Building a superpotential for a Martin-type power law for bottomonium, one function at a time

In the continuum in three dimensions, H = −0.2∇² + V(r), in GeV and GeV⁻¹, for two quarks of mass 5, with V(r) = 7r^(1/10) − 8. Bound the lowest level E with ℓ = 2 and with ℓ = 4 by factorizing H. Errors are relative to the kinetic energy.

Bounds are rounded outwards (lower ones down, upper ones up). Errors come from the printed numbers, unless stated otherwise.

For ℓ = 2 and any φ(r), let A = d/dr − 3/r + φ. On reduced radial functions H = 0.2A†A + L, where L = V + 0.2(φ′ + 6φ/r − φ²), so E ≥ inf L (Barta), as A†A ≥ 0. If the solution of Au = 0 has a finite norm and energy, it gives the upper bound ⟨L⟩. Maximizing inf L is a convex problem. Of 28 candidate terms, each step adds the one that does best and can be rounded and proved in interval arithmetic, with near ties going to the shorter formula. A few of the others, picked by rank, are compared with it, using unrounded and uncertified optima. The tables give each step's bounds, L at a few radii, and the time to round and prove the lower bound. Errors are measured from the middle of the node count's interval.

1. Alone, r^(1/20) leaves an error of 13%. Using a constant instead would make it 1.1 times as large, and using 1/(10 + r) instead would make it 1.6 times as large. With φ = 1.3r^(1/20), L = 1.573/r^(19/20) − 8 + 6.662r^(1/10) ≥ −0.048, tightest at r ≈ 2.2. Here u = r³ exp(−26r^(21/20)/21).
2. Adding r/√(25 + r²) removes 92% of the error. That gain would be 99.6% as large with r e^(−0.1r), 52% with 1/(5 + r) and under 1% with 1/r. With φ = 0.66r^(1/20) + 1.619r/√(25 + r²), L = 0.7986/r^(19/20) − 8 + 6.91288r^(1/10) + 2.2666/√(25 + r²) − 0.427416r^(21/20)/√(25 + r²) − 0.5242322r²/(25 + r²) − 0.3238r²/(25 + r²)^(3/2) ≥ −0.0018, tightest at r ≈ 1.9 and 4.1. Here u = r³ exp(−22r^(21/20)/35 − 1.619√(25 + r²)).
3. Adding r/(0.25 + r²) removes 84% of the error. That gain would be 90% as large with r e^(−2r), 38% with r e^(−0.04r²) and under 1% with 1/r. With φ = 0.95r^(1/20) + 1.237r/√(25 + r²) − 0.376r/(0.25 + r²), φ′ = 0.0475/r^(19/20) + 30.925/(25 + r²)^(3/2) + 1.504(1 + 2r)(2r − 1)/(1 + 4r²)² and L ≥ 0.00139, tightest at r ≈ 1.5 and 2.9.
4. Adding r e^(−0.04r²) removes 74% of the error. That gain would be 103% as large with e^(−0.1r) (which couldn't be rounded and proved). With φ = 1.03r^(1/20) + 1.27r/√(25 + r²) − 0.4465r/(0.25 + r²) − 0.0361r e^(−0.04r²), φ′ = 0.0515/r^(19/20) + 31.75/(25 + r²)^(3/2) + 1.786(1 + 2r)(2r − 1)/(1 + 4r²)² + 0.001444(2r² − 25)e^(−0.04r²) and L ≥ 0.00184, tightest at r ≈ 2.0.

A validated node count gives 0.00199669 < E < 0.00199670, with a kinetic energy near 0.381.
step | lower | error | upper | error | L(0.9) | L(1.7) | L(2.4) | L(3.3) | L(5) | time
1 | −0.048 | 13% | 0.0109 | 2.3% | 0.331 | −0.025 | −0.044 | 0.013 | 0.166 | 10 ms
2 | −0.0018 | 1.0% | 0.00217 | 0.045% | 0.0755 | −0.0008 | −0.0006 | −0.0006 | 0.0011 | 50 ms
3 | 0.00139 | 0.16% | 0.0020054 | 0.0023% | 0.00555 | 0.00148 | 0.00156 | 0.00163 | 0.0143 | 80 ms
4 | 0.00184 | 0.041% | 0.0019984 | 0.00045% | 0.00231 | 0.00190 | 0.00189 | 0.00188 | 0.00337 | 0.1 s

Refitting without one term multiplies the final unrounded error by 230 (r^(1/20)), 68 (r/√(25 + r²)), 17 (r/(0.25 + r²)) and 4.1 (r e^(−0.04r²)). At step 4 the dual optimum (uncertified), the lowest-energy distribution that these terms can't rule out, puts probabilities 0.0697, 0.6183 and 0.3120 at r ≈ 1.034, 2.065 and 3.531. Its ⟨r⟩ ≈ 2.45 and ⟨V⟩ ≈ −0.379 compare with the true 2.45 and −0.379.

For ℓ = 4, L = V + 0.2(φ′ + 10φ/r − φ²).

1. Alone, r^(1/20) leaves an error of 8.2%. Using a constant instead would make it 1.1 times as large, and using 1/(10 + r) instead would make it 1.8 times as large. With φ = 1.3r^(1/20), L = 2.613/r^(19/20) − 8 + 6.662r^(1/10) ≥ 0.345, tightest at r ≈ 3.5. Here u = r⁵ exp(−26r^(21/20)/21).
2. Adding r e^(−0.1r) removes 97% of the error. That gain would be 99.6% as large with r/(100 + r²). With φ = 0.41r^(1/20) + 0.3762r e^(−0.1r), L = 0.8241/r^(19/20) − 8 + 6.96638r^(1/10) + 0.82764e^(−0.1r) − 0.007524r e^(−0.1r) − 0.0616968r^(21/20) e^(−0.1r) − 0.028305288r²e^(−0.2r) ≥ 0.37673, tightest at r ≈ 2.4 and 4.4. Here u = r⁵ exp(−41r^(21/20)/105 + 37.62e^(−0.1r) + 3.762r e^(−0.1r)).
3. Adding r e^(−0.01r²) removes 37% of the error. That gain would be 92% as large with e^(−0.1r). With φ = 0.31r^(1/20) + 0.67r e^(−0.1r) − 0.1995r e^(−0.01r²), φ′ = 0.0155/r^(19/20) + 0.067(10 − r)e^(−0.1r) + 0.00399(r² − 50)e^(−0.01r²) and L ≥ 0.37707, tightest at r ≈ 2.0, 3.9 and 11.

A validated node count gives 0.37764673 < E < 0.37764674, with a kinetic energy near 0.399.
step | lower | error | upper | error | L(2) | L(2.8) | L(3.7) | L(4.8) | L(7) | time
1 | 0.345 | 8.2% | 0.3836 | 1.5% | 0.493 | 0.367 | 0.347 | 0.382 | 0.505 | 10 ms
2 | 0.37673 | 0.23% | 0.377671 | 0.0061% | 0.37777 | 0.37712 | 0.37714 | 0.37708 | 0.3991 | 40 ms
3 | 0.37707 | 0.14% | 0.3776499 | 0.00079% | 0.37708 | 0.37761 | 0.37715 | 0.37785 | 0.38333 | 80 ms

At step 3 the dual optimum (uncertified), the lowest-energy distribution that these terms can't rule out, puts probabilities 0.1224, 0.8773 and 0.0003 at r ≈ 1.93, 4.04 and 10.9. Its ⟨r⟩ ≈ 3.78 and ⟨V⟩ ≈ −0.0210 compare with the true 3.81 and −0.0213.

These factorizations alone put the excitation energy between 0.37507 and 0.37581.